Temple's inequality for a cubic potential on the line

A particle on the line has H = −d²/dx² + V with V = |x|³/4 + 9x² + |x| (ħ²/2m = 1). E₀ is its lowest energy among odd states. Enclose E₀ from the mean and variance of H in simple states, with a proved bound on the next level.

Bounds are rounded outwards (lower ones down, upper ones up), ρ is rounded down, and energy variances are rounded up. Gaps and percentages come from the rounded numbers as printed.

Writing ψ = xf(|x|) makes f a radial function in 3 dimensions, with ∇²f = f″ + 2f′/x and weight x². Below, x stands for |x|.

Let E₁ be the next level in this sector. The harmonic potential V₀ = 361x²/36 has levels eₙ = (19/6)(4n + 3). Since
  V − V₀ + 1/5 = x³/4 − 37x²/36 + x + 1/5 = (x − 9/4)²(x/4 + 11/576) + (5/64)(x − 23/20)² ≥ 0
min–max gives E₁ ≥ 133/6 − 1/5 = 659/30.

If E₁ ≥ ρ, then (H − E₀)(H − ρ) ≥ 0, so a state of mean energy η < ρ and variance σ² gives Temple's bounds η − σ²/(ρ − η) ≤ E₀ ≤ η. Take ρ = 65/3.

For f = φ = e^(−2x), (H + 4)f = (x³/4 + 9x² + x + 4/x)φ. Averaging over the normalized φ², ⟨xⁿ⁺¹⟩/⟨xⁿ⟩ = (n + 3)/4, so ⟨1/x²⟩ = 8, ⟨1/x⟩ = 2, ⟨x⟩ = 3/4, ⟨x²⟩ = 3/4, ⟨x³⟩ = 15/16, ⟨x⁴⟩ = 45/32, ⟨x⁵⟩ = 315/128 and ⟨x⁶⟩ = 315/64. Then
  (f, (H + 4)f) = ⟨x³/4 + 9x² + x + 4/x⟩ = 15/64 + 27/4 + 3/4 + 8 = 1007/64
  ‖(H + 4)f‖² = ⟨x⁶/16 + 9x⁵/2 + 163x⁴/2 + 18x³ + 3x² + 72x + 8 + 16/x²⟩ = 315/1024 + 2835/256 + 7335/64 + 135/8 + 9/4 + 54 + 8 + 128 = 343159/1024
so η = −4 + 1007/64 = 751/64 and σ² = 343159/1024 − (1007/64)² < 87.6. Thus E₀ ≥ 751/64 − 87.6/(65/3 − 751/64) > 2.91.

For f = (1 + 3x)φ with φ = e^(−3x), (H − 11)f = (3x⁴/4 + 109x³/4 + 12x² − 59x + 16)φ. Averaging over the normalized φ², ⟨xⁿ⁺¹⟩/⟨xⁿ⟩ = (n + 3)/6, so ⟨x⟩ = 1/2, ⟨x²⟩ = 1/3, ⟨x³⟩ = 5/18, ⟨x⁴⟩ = 5/18, ⟨x⁵⟩ = 35/108, ⟨x⁶⟩ = 35/81, ⟨x⁷⟩ = 35/54 and ⟨x⁸⟩ = 175/162. Then
  ‖f‖² = ⟨9x² + 6x + 1⟩ = 3 + 3 + 1 = 7
  (f, (H − 11)f) = ⟨9x⁵/4 + 165x⁴/2 + 253x³/4 − 165x² − 11x + 16⟩ = 35/48 + 275/12 + 1265/72 − 55 − 11/2 + 16 = −473/144
  ‖(H − 11)f‖² = ⟨9x⁸/16 + 327x⁷/8 + 12169x⁶/16 + 1131x⁵/2 − 6095x⁴/2 − 544x³ + 3865x² − 1888x + 256⟩ = 175/288 + 3815/144 + 425915/1296 + 13195/72 − 30475/36 − 1360/9 + 3865/3 − 944 + 256 = 367279/2592
so η = 11 + (−473/144)/7 = 10615/1008 and σ² = (367279/2592)/7 − (473/1008)² < 20.1. Thus E₀ ≥ 10615/1008 − 20.1/(65/3 − 10615/1008) > 8.72.

So 8.72 ≤ E₀ ≤ 10.54, a gap of 19% of the height above the bottom of the well. Numerically (uncertified) E₀ ≈ 9.747. On the same scale the lower bounds 2.91 and 8.72 miss it by 70% and 11%, and the upper bounds 11.74 and 10.54 by 20% and 8.1%. Weinstein's η − σ, which is first order in σ, gives only E₀ ≥ 6.04 for the last state.